Relaxation rate of a facilitated spin chain

In equilibrium the sites of an infinite chain independently hold 0 or 1, with probabilities 1/2 and 1/2. Site i is redrawn at rate 1 if at least one of the sets {i − 1}, {i + 1, i + 3} and {i + 2, i + 3} holds only 1's, and is frozen otherwise. Bound the generator's gap Δ.

All bounds are rounded outwards (lower ones down, upper ones up). The percentage width comes from the printed bounds.

Minus the generator is H = Σhᵢ, where hᵢ = g(1 − average over site i), and the rate g depends on the context, which is written with a dot for that site. A site with 111 on its right is always mobile, so that string can spread to free any site, and only constants are invariant.

On 2 free sites (in parentheses) between fixed ones, the nonzero blocks of H are
0(00,01,10,11)011 (and 6 more with this spectrum): [[1,−1,0,0], [−1,2,0,−1], [0,0,1,−1], [0,−1,−1,2]]/2, characteristic polynomial x(x − 1)(2x² − 4x + 1), eigenvalues 0, (2 − √2)/2, 1, (2 + √2)/2
0(00,01)101 (and 4 more with this spectrum): [[1,−1], [−1,1]]/2, eigenvalues 0, 1
0(00,01,10,11)111 (and 3 more with this spectrum): [[2,−1,−1,0], [−1,2,0,−1], [−1,0,2,−1], [0,−1,−1,2]]/2, eigenvalues 0, 1 (×2), 2
0(01,10,11)010: [[1,0,−1], [0,1,−1], [−1,−1,2]]/2, eigenvalues 0, 1/2, 3/2

On 3 free sites, the slowest blocks of H are
0(000,001,010,011,100,101,110,111)101 (and 1 more with this spectrum): [[1,−1,0,0,0,0,0,0], [−1,2,0,0,0,−1,0,0], [0,0,2,−1,0,0,−1,0], [0,0,−1,2,0,0,0,−1], [0,0,0,0,2,−1,−1,0], [0,−1,0,0,−1,3,0,−1], [0,0,−1,0,−1,0,3,−1], [0,0,0,−1,0,−1,−1,3]]/2, characteristic polynomial x(x − 1)(2x − 3)(8x⁵ − 52x⁴ + 120x³ − 118x² + 46x − 5), eigenvalues 0, 0.173, 0.587, 1, 1.26, …
1(000,001,010,011,100,101,110,111)000 (and 2 more with this spectrum): [[1,0,0,0,−1,0,0,0], [0,1,0,0,0,−1,0,0], [0,0,2,−1,0,0,−1,0], [0,0,−1,2,0,0,0,−1], [−1,0,0,0,2,0,−1,0], [0,−1,0,0,0,2,0,−1], [0,0,−1,0,−1,0,3,−1], [0,0,0,−1,0,−1,−1,3]]/2, characteristic polynomial x(x − 1)²(2x² − 4x + 1)(2x³ − 8x² + 8x − 1), eigenvalues 0, 0.145, (2 − √2)/2, 1 (×2), 1.40, …

Upper bounds. A test function Σₓe^(ikx)uₓ gives Δ ≤ f/S, its Dirichlet form over its variance, per site. Below, [w] is 1 where the string w occurs and 0 elsewhere. For u = [000000] at k = 0, f sums probability × rate × |change|² over one direction of each move that contributes: 00000(1→0)011 1/512 × 1/2 × 4; 00000(1→0)101 1/512 × 1/2 × 1; 00000(1→0)111 1/512 × 1/2 × 1; 10000(1→0)011 1/512 × 1/2 × 1; 1(1→0)00000 1/128 × 1/2 × 1. S is the Fourier sum of the covariances at all distances. The best few distinct bounds from each length of string, with k the best multiple of π/2 or π/3 for each u:
u | mean | covariance at distance 0, 1, … | k | S | f | Δ ≤
[0] | 1/2 | 1/4 | 0 | 1/4 | 11/64 | 11/16
[00] | 1/4 | 3/16, 1/16 | 0 | 5/16 | 5/32 | 1/2
[01] | 1/4 | 3/16, −1/16 | π | 5/16 | 13/64 | 13/20
[000] | 1/8 | 7/64, 3/64, 1/64 | 0 | 15/64 | 11/128 | 11/30
[100] | 1/8 | 7/64, −1/64, −1/64 | π/3 | 7/64 | 11/128 | 11/14
[0000] | 1/16 | 15/256, 7/256, 3/256, 1/256 | 0 | 37/256 | 11/256 | 11/37
[00000] | 1/32 | 31/1024, 15/1024, 7/1024, 3/1024, … | 0 | 83/1024 | 11/512 | 22/83
[000000] | 1/64 | 63/4096, 31/4096, 15/4096, 7/4096, … | 0 | 177/4096 | 11/1024 | 44/177
Optimizing u on 2, 3, 7, 9 sites (2, 4, 64, 256 parameters, 0.3 s) gives Δ ≤ 1/2, 0.364, 0.170, 0.145 at k = 0.

Lower bounds. Let εₘ be the least nonzero level of m consecutive terms with the worst fixed boundary. Terms more than 3 apart commute, so their products are ≥ 0, and ‖h‖ ≤ 1. Squaring the block and adding its translates, as Knabe did, then gives Δ ≥ (mεₘ − 3²)/(m − 3), which no length below makes positive. More flexibly, a semidefinite program makes Σᵢⱼhᵢhⱼ/(m − |i − j|) − γΣhᵢ/m + Y⊗1 − 1⊗Y ≥ 0 on the block, where Y acts on the excited states of m − 1 terms, within each class of strings that they connect. Over all translates Y cancels and only distant products are missing, so H² ≥ γH and Δ ≥ γ.
m | largest matrix | εₘ ≥ | that boundary | unknowns in Y | γ | seconds
4 | 16 | 0.0848 | 0…011 | 364 | fails (≈ −0.23) | 0.09
5 | 32 | 0.0783 | 0…011 | 1832 | 0.00743 | 1
6 | 64 | 0.0665 | 1…000 | 7752 | 0.0322 | 77
7 | 128 | 0.0588 | 1…000 | – | not run | 0.1
8 | 256 | 0.0536 | 1…000 | – | not run | 0.6

What mattered at m = 5. Each version of that inequality is limited by a worst block state (uncertified), whose products at distance 0, 1, … add up to about the best γ, in units of its energy. With Y = 0 it has 52, 3, 4, 41, <1% of its energy on successive terms, whereas Y forces equal shares.
version | % of its energy in the leading contexts | products by distance | γ
Y = 0 | 0·011: 30, 0·111: 23, 0·101: 19, 1·011: 15, the rest: 13 | 1.000, −0.023, −0.174, −1.597, 0.005 | none
no products beyond distance 3 | 0·011: 30, 1·000: 12, 0·101: 12, 0·111: 9, the rest: 37 | 1.000, −0.515, −0.102, −0.538 | none
full | 0·011: 42, 0·101: 17, 1·000: 12, 0·111: 9, the rest: 20 | 1.0000, −0.3757, −0.2503, −0.4326, 0.0660 | 0.00743

So 0.0322 ≤ Δ ≤ 0.145, a width of 78% of the upper bound.